The low levels of He₂H₃⁶⁺ as an uneven chain

Nuclei 1–5, of charges 1, 2, 1, 2, 1, are fixed on the z axis at 0, 1.6, 2.4, 3.2 and 4.8. An electron in ℝ³, at distances r₁, …, r₅ from them, has H = −½Δ − 1/r₁ − 2/r₂ − 1/r₃ − 2/r₄ − 1/r₅ in atomic units. Which levels lie below −2.10125, and in what order?

Bounds are rounded outwards (lower ones down, upper ones up). Gaps come from the printed bounds.

The point group D∞h makes the sites within {1,5} and {2,4} equivalent. Sectors with axial angular momentum 0, 1, 2 are σ, π, δ, and g or u is the parity; πu and πg are 2-fold. The second level of σg is called 2σg. One s orbital on each of the 5 sites spans 3×σg and 2×σu, and the 15 p orbitals span 2×σg, 3×σu, 3×πu and 2×πg.

The table gives the distances Rᵢⱼ and, from their unrounded values, the potential of the other charges Zⱼ and ⟨H⟩ (rounded up) in each nucleus's own 1s orbital.
site | to 1 | to 2 | to 3 | to 4 | to 5 | Σ Zⱼ/Rᵢⱼ | 1s energy
1 | 0 | 1.6 | 2.4 | 3.2 | 4.8 | 2.50 | −2.85
2 | 1.6 | 0 | 0.8 | 1.6 | 3.2 | 3.44 | −5.29
3 | 2.4 | 0.8 | 0 | 0.8 | 2.4 | 5.83 | −4.49

By Birman–Schwinger, the levels below −(2.05)²/2 are as many as the eigenvalues above 2.05 of Σ ZᵢPᵢₙ/n, where Zᵢ is site i's charge and Pᵢₙ projects on its shell n of Sturmians (hydrogen orbitals with exponent 2.05) in the inner product of −½Δ + 2.10125. Past shell N, replacing 1/n by 0 can only lower that count, and by 1/(N+1) only raise it. The larger count is finite once 7/(N+1) < 2.05, from N = 3 on. Interval arithmetic gives these numbers of levels in each sector, and of states in all:
N | σg | σu | πu | πg | others | states | time
2 | ≥1 | ≥1 | ≥0 | ≥0 | ≥0 | ≥2 | 20 ms
3 | 1–6 | 1–4 | 1–2 | 0–1 | 0–1 | 4–18 | 50 ms
4 | 2–4 | 1–3 | 1 | 0–1 | 0 | 5–11 | 70 ms
6 | 3–4 | 2 | 1 | 1 | 0 | 9–10 | 0.1 s
8 | 3 | 2 | 1 | 1 | 0 | 9 | 0.2 s
Once angular momentum 3 has no level, the centrifugal term empties all higher ones. So exactly 9 states, not counting spin, lie below −2.10125.

Moving the exponent from 2.05 until a count changes encloses each level E.
level | N=4 (0.2 s) | N=8 (0.2 s) | N=20 (2.6 s) | functions | last gap/(−E)
1σg | [−6.16, −5.29] | [−5.931, −5.831] | [−5.9014, −5.8943] | 530 | 0.1%
2σg | [−3.43, −2.54] | [−3.155, −3.066] | [−3.1340, −3.1307] | 530 | 0.1%
3σg | [−2.88, −2.04] | [−2.50, −2.38] | [−2.4570, −2.4487] | 530 | 0.3%
1σu | [−5.28, −4.13] | [−4.89, −4.70] | [−4.832, −4.817] | 520 | 0.3%
2σu | [−3.06, −1.96] | [−2.73, −2.57] | [−2.6874, −2.6797] | 520 | 0.3%
1πu | [−3.19, −2.69] | [−3.085, −3.057] | [−3.07966, −3.07919] | 480 | 0.02%
1πg | [−2.43, −1.78] | [−2.276, −2.234] | [−2.26823, −2.26759] | 470 | 0.03%
Of 17 pairs of levels in different sectors, these columns order 10, 16 and 17. N = 20 proves 1σg < 1σu < 2σg < 1πu < 2σu < 3σg < 1πg.

The first excitation, to 1σu, costs between 1.06 and 1.09.

With all lengths times 0.5, N = 20 gives 1σg in [−8.9322, −8.9288], 1σu in [−5.9299, −5.9252], 2σg in [−3.9553, −3.9531], 1πu in [−4.13143, −4.13122], 2σu in [−2.8369, −2.8309], 3σg in [−2.9624, −2.9602] and 1πg in [−2.63804, −2.63784]. So on the way 2σg crosses 1πu and 2σu crosses 3σg.